A sum of squares for two coupled anharmonic coordinates

(a) A particle in two dimensions has H = −∇² + V with V = 2x⁴ + 9y⁴ + x²y/2 (ħ²/2m = 1). E₀ is its lowest energy. Enclose E₀ between a sum of squares and a Gaussian.
(b) As in (a), with V = 9x⁴ + 9y⁴ + x²y/2.

Bounds are rounded outwards (lower ones down, upper ones up). Gaps and percentages come from the rounded numbers as printed.

(a) For any real vector field W, H = ΣAᵢ†Aᵢ + U with Aᵢ = ∂ᵢ + Wᵢ and U = V + div W − |W|². So E₀ ≥ min U.

W = (3x/2, 3y/2) has div W = 3 and |W|² = 9x²/4 + 9y²/4, so
  U = 2x⁴ + 9y⁴ + x²y/2 − 9x²/4 − 9y²/4 + 3
    = 2(x² + y/8 − 9/16)² + 9(y² − 11/72)² + (15/32)(y + 3/10)² + 6091/2880
and E₀ ≥ 6091/2880 > 2.11.

W = (x, 2y) has div W = 3 and |W|² = x² + 4y², so
  U = 2x⁴ + 9y⁴ + x²y/2 − x² − 4y² + 3
    = 2(x² + y/8 − 1/4)² + 9(y² − 1/4)² + (15/32)(y + 2/15)² + 553/240
and E₀ ≥ 553/240 > 2.30.

W = (5x/4, 2y) has div W = 13/4 and |W|² = 25x²/16 + 4y², so
  U = 2x⁴ + 9y⁴ + x²y/2 − 25x²/16 − 4y² + 13/4
    = 2(x² + y/8 − 25/64)² + 9(y² − 1/4)² + (15/32)(y + 5/24)² + 907/384
and E₀ ≥ 907/384 > 2.36.

Upper bound. Let ψ² be Gaussian with variances (α, β) and mean (0, y₀), so that its kinetic energy is 1/(4α) + 1/(4β). Here ⟨V⟩ = 6α² + 9y₀⁴ + 54y₀²β + 27β² + y₀α/2. With α = 1/3, β = 1/6 and y₀ = 0, E₀ ≤ (3/4 + 3/2) + (2/3 + 3/4) = 11/3 < 3.67.

So 2.36 ≤ E₀ ≤ 3.67, a gap of 37% of the zero-point energy (3.54). Numerically (uncertified) E₀ ≈ 3.541. On the same scale the lower bounds 2.11, 2.30 and 2.36 miss it by 40%, 35% and 33%, and the upper by 3.6%.

(b) W = (2x, 2y) has div W = 4 and |W|² = 4x² + 4y², so
  U = 9x⁴ + 9y⁴ + x²y/2 − 4x² − 4y² + 4
    = 9(x² + y/36 − 2/9)² + 9(y² − 1/4)² + (71/144)(y + 8/71)² + 3393/1136
and E₀ ≥ 3393/1136 > 2.98.

Upper bound. Here ⟨V⟩ = 27α² + 9y₀⁴ + 54y₀²β + 27β² + y₀α/2. With α = 1/6, β = 1/6 and y₀ = 0, E₀ ≤ (3/2 + 3/2) + (3/4 + 3/4) = 9/2 = 4.5.

So 2.98 ≤ E₀ ≤ 4.50, a gap of 34% of the zero-point energy. Numerically (uncertified) E₀ ≈ 4.411. On the same scale the lower bound misses it by 32%, and the upper by 2.0%.